Error bounds on the inverse-distance sum at S in HPS

HPS lies in the yz plane, with z pointing from P to S and H on the +y side. It has P–H = 1.46 Å, P–S = 1.95 Å and ∠HPS = 103°. Ĥ is the Coulomb Hamiltonian of 8 electrons (24 more are frozen) in 8 orbitals: 11a′² 12a′² 3a″² 13a′² of Hartree–Fock (RHF) in cc-pVDZ, and the span of their 4 most occupied MP2 natural virtuals. Its rounded integrals define a finite-basis problem, not the continuum one. Energies are in mEh, with totals counted from E(RHF) = −738.831 Eh. The Fock levels are 11a′ −529 (39% on P), 12a′ −448 (51% on P), 3a″ −404 (63% on S), 13a′ −348 (71% on S), 4a″ 45 (60% on P), 14a′ 291 (59% on P), 15a′ 385 and 16a′ 612. Percentages are uncertified weights of orbitals on atoms and, below, of vectors in excitations i → a of the RHF determinant (only the largest are listed).

ψ is the lowest of 924 ¹A′ states (in Cs), and A is the inverse-distance sum at S, Σ1/r over the active electrons, with r measured from the S nucleus (in a₀⁻¹). Operators are projected on these states. Enclose ⟨A⟩ in ψ from the means E, a and standard deviations σ, Δ of Ĥ, A in trial states φ: configuration interaction truncated by excitation rank. A sharp floor under the second level may be used. Bounds are rounded outwards. Widths are taken from the printed bounds; other table entries, intermediate steps and diagnostics use unrounded values.

As an exception, ratios quoted in the text come from the printed numbers. Bounds on sin θ and the margin after ± are rounded up, and the worst-case cos θ down.

The one-electron matrix of A has the rounded eigenvalues 0.202, 0.265, 0.271, 0.371, 0.437, 0.695, 0.707, 0.731. Filling the unrounded ones from either end with 4 pairs gives A₋ = 2.21 ≤ A ≤ A₊ = 5.14. Shell by shell, RHF gives 2×0.4109 (11a′) + 2×0.4530 (12a′) + 2×0.4881 (3a″) + 2×0.5108 (13a′) ≈ 3.726. The determinant's Δ² = 2×0.212² (3a″ → 4a″) + 2×0.125² (12a′ → 15a′) + 2×0.113² (13a′ → 14a′) + 2×0.0914² (11a′ → 14a′) + 2×0.0839² (12a′ → 14a′) + 2×0.0773² (13a′ → 16a′) + … ≈ 0.454², and its σ² = 288² is 13% 3a″² → 4a″², 10% 12a′ 3a″ → 4a″ 15a′ and 7.5% 11a′ 3a″ → 4a″ 14a′. The second ¹A′ level (56% 3a″ → 4a″), rounded down, is β = 184. A verified Cholesky factorization of Ĥ − β plus a rank-one term proves that only ψ lies below it (this step needs the whole matrix, and is not timed below).

Write ψ = φ cos θ + χ sin θ, with χ ⊥ φ. Any admixture of levels above β adds to the spread of φ's energy, so (Temple, Eckart) tan θ ≤ σ/(β − E), which for CISD is 92.68/(184 + 68.1): at worst, sin θ = 0.345 and cos θ = 0.9386. If B ⪰ 0 has mean b in φ, Cauchy–Schwarz gives ⟨B⟩ ≥ ⟨ψ|B|φ⟩²/b ≥ (b cos θ − Δ sin θ)²/b for a positive bracket (Weinhold). Here a = 3.711 and Δ = 0.3595. For B = A − 2.21 the bracket is 1.501×0.9386 − 0.3595×0.345 = 1.285, so ⟨A⟩ ≥ 2.21 + 1.285²/1.501 ≈ 3.31. For B = 5.14 − A the bracket is 1.429×0.9386 − 0.3595×0.345 = 1.217, so ⟨A⟩ ≤ 5.14 − 1.217²/1.429 ≈ 4.11. Without Δ, the bound a ± (A₊ − A₋) sin θ = 3.711 ± 1.02 is 2.5 times as wide.

The same steps for each trial state, with the milliseconds taken to find it, give:
φ | dimension | ms | E | σ | a | Δ | sin θ ≤ | lower | upper
RHF | 1 | <0.1 | 0.0 | 288 | 3.726 | 0.454 | 0.843 | 2.33 | 5.04
CISD | 87 | 0.4 | −68.1 | 92.7 | 3.711 | 0.359 | 0.345 | 3.31 | 4.11
CISDT | 299 | 3 | −68.7 | 85.9 | 3.716 | 0.358 | 0.322 | 3.35 | 4.08
CISDTQ | 625 | 15 | −72.4 | 17.3 | 3.714 | 0.346 | 0.0674 | 3.66 | 3.77
CISDTQ5 | 837 | 42 | −72.5 | 12.3 | 3.714 | 0.346 | 0.0480 | 3.677 | 3.751
CISDTQ56 | 913 | 58 | −72.5 | 1.31 | 3.7143 | 0.346 | 0.00513 | 3.7106 | 3.7179

The RHF value, 3.72557, is first excluded by CISDTQ56, and that proves that correlation in this space lowers ⟨A⟩ by 0.0076 to 0.0150 a₀⁻¹. The width at CISDTQ56 is 65% of 0.0113, the distance from RHF's 3.7256 to the uncertified true 3.7143.

Diagonalization (uncertified) gives E₀ = −72.50 and ⟨A⟩ = 3.71426, and locates the slack. For some of the trial states, the table compares the bound on sin θ that an exact E₀ would allow with the true value, and then shows what the error χ is made of and how much it changes ⟨A⟩:
φ | E − E₀ | Eckart's √((E − E₀)/(β − E₀)) | true sin θ | χ | unsigned cosine of χ and (A − a)φ | linear term, sin 2θ ⟨χ, Aφ⟩ | ⟨A⟩ − a
CISD | 4.4 | 0.14 | 0.052 | 74% quadruples | 0.078 | 0.0029 | 0.0029
CISDT | 3.8 | 0.13 | 0.048 | 87% quadruples | 0.062 | −0.0021 | −0.0019
CISDTQ | 0.10 | 0.021 | 0.0063 | 51% 5-fold excitations | 0.087 | 0.00038 | 0.00038
CISDTQ5 | 0.051 | 0.015 | 0.0042 | 96% 6-fold excitations | 0.019 | −5.5×10⁻⁵ | −5.5×10⁻⁵
CISDTQ56 | 0.00044 | 0.0014 | 0.00034 | 58% 7-fold excitations | 0.0084 | 2.0×10⁻⁶ | 2.0×10⁻⁶

At CISDT, the bound on sin θ is 6.7 times the truth: it allows for an error only 257 above E₀, while the root-mean-square excitation is 1800. For CISDT, (A − a)φ is 86% singles and χ mainly quadruples, and taking the two as parallel overstates the linear term 16-fold.

With CISDTQ56's sin θ ≤ 0.00513, the same quantity at some other places is bounded too:
place | range | RHF | a | Δ | lower | upper
P | [2.28, 4.55] | 3.1518 | 3.1684 | 0.301 | 3.1652 | 3.1715
H | [1.63, 3.53] | 2.5486 | 2.5493 | 0.373 | 2.5454 | 2.5532

This proves the order H < P < S.

Varying ∠HPS, with new orbitals, CISDTQ56 gives:
∠HPS | β − E | σ | sin θ ≤ | range | a | Δ | lower | upper
90° | 253 | 1.45 | 0.00572 | [2.21, 5.09] | 3.7023 | 0.339 | 3.6984 | 3.7063
103° | 257 | 1.31 | 0.00513 | [2.21, 5.14] | 3.7143 | 0.346 | 3.7106 | 3.7179
120° | 253 | 1.17 | 0.00463 | [2.22, 5.21] | 3.7302 | 0.357 | 3.7268 | 3.7336
140° | 223 | 0.908 | 0.00407 | [2.28, 5.28] | 3.7450 | 0.364 | 3.7419 | 3.7480
160° | 166 | 0.839 | 0.00505 | [2.35, 5.31] | 3.7532 | 0.358 | 3.7495 | 3.7569

So ⟨A⟩ rises at each step from 90° to 160°.